Ground-state positivity for the XXZ model on an open chain of four sites

Each site has a spin ½ with Pauli matrices X, Y, Z, and a string is a product of these. Without a trial state, bound ⟨O⟩ from below in every ground state, for
  H = 2X₁X₂ + 2Y₁Y₂ + 2X₂X₃ + 2Y₂Y₃ + 2X₃X₄ + 2Y₃Y₄ + Z₁Z₂ + Z₂Z₃ + Z₃Z₄
    O = −X₃X₄

Lower bounds are rounded down. Percentages come from the rounded numbers as printed.

No operator A can lower a ground state's energy E₀, so ⟨A†[H, A]⟩ = ⟨A†(H − E₀)A⟩ ≥ 0. Write Re for the Hermitian part. Squares have nonnegative means in any state. A commutator with H has mean 0 in any eigenstate. Take
  A₁ = 12Y₄ − 7iX₃Z₄ + Z₂Z₃Y₄ + iZ₃X₄
    [H, A₁] = −4iX₁Y₂Z₃Y₄ + 4iY₁X₂Z₃Y₄ + 4X₂Y₃X₄ − 28Y₂Z₃Z₄ − 4Y₂X₃X₄ + 48iX₃Z₄ − 30Y₄ + 14Z₂Y₃Z₄ + 18Y₃ − 24iZ₃X₄ + 4iZ₂X₃ − 2iZ₂X₄
    Re(A₁†[H, A₁]) = −720 − 4X₁X₂ − 4Y₁Y₂ − 4X₂X₃ − 28X₂X₄ − 200Y₂Y₃ − 790X₃X₄ + 428Y₃Y₄ − 446Z₃Z₄ − 130Z₂Z₃ − 76Z₂Z₄ − 28X₁Y₂Y₃X₄ + 28Y₁X₂Y₃X₄ + 56Y₂Y₄
  A₂ = 6Z₄ + 4iX₃Y₄ − 3iY₃X₄ − 2Z₃
    [H, A₂] = 12X₂Z₃X₄ + 8iX₂Y₃ + 16Y₂Z₃Y₄ − 8iY₂X₃ − 32iX₃Y₄ − 28Z₄ + 28Z₃ + 32iY₃X₄ − 8Z₂Y₃Y₄ − 6Z₂X₃X₄
    Re(A₂†[H, A₂]) = −448 − 52X₂X₃ − 48X₂X₄ − 80Y₂Y₃ − 64Y₂Y₄ − 452X₃X₄ + 448Z₃Z₄ − 452Y₃Y₄ − 50Z₂Z₃ + 48Z₂Z₄
  A₃ = 4X₃X₄ + 3X₂X₃ − 7Y₂Y₃ + 7iY₂Z₃X₄
    A₃†A₃ = 123 + 24X₂X₄ + 56Y₂Y₃ + 42Z₂Z₃ + 98X₃X₄
  i[H, Z₂Y₃X₄]/2 = 2X₁Y₂Y₃X₄ − 2Y₁X₂Y₃X₄ − 2X₂X₄ − 2Z₂Z₃ + 2Z₂Z₄ + X₃X₄, whose mean is 0
Let W = Re(A₁†[H, A₁]) + Re(A₂†[H, A₂]) + 5A₃†A₃ + 14(i[H, Z₂Y₃X₄]/2), and compare it with O term by term:
operator | coefficient in W | in 738·O
X₃X₄ | −790 − 452 + 5·98 + 14 = −738 | −738
X₁X₂ | −4 | 0
Y₁Y₂ | −4 | 0
X₂X₃ | −4 − 52 = −56 | 0
X₂X₄ | −28 − 48 + 5·24 + 14·(−2) = 16 | 0
Y₂Y₃ | −200 − 80 + 5·56 = 0 | 0
Y₃Y₄ | 428 − 452 = −24 | 0
Z₃Z₄ | −446 + 448 = 2 | 0
Z₂Z₃ | −130 − 50 + 5·42 + 14·(−2) = 2 | 0
Z₂Z₄ | −76 + 48 + 14·2 = 0 | 0
X₁Y₂Y₃X₄ | −28 + 14·2 = 0 | 0
Y₁X₂Y₃X₄ | 28 + 14·(−2) = 0 | 0
Y₂Y₄ | 56 − 64 = −8 | 0
1 | −720 − 448 + 5·123 = −553 | 0
So 738·O = W + 553 + 4X₁X₂ + 4Y₁Y₂ + 56X₂X₃ − 16X₂X₄ + 24Y₃Y₄ − 2Z₃Z₄ − 2Z₂Z₃ + 8Y₂Y₄. As ⟨W⟩ ≥ 0 and no string's mean exceeds 1 in size, ⟨O⟩ ≥ (553 − 4 − 4 − 56 − 16 − 24 − 2 − 2 − 8)/738 = 437/738 ≥ 0.5921.

Numerically (uncertified) the mean is 0.916, of which the bound proves 65%.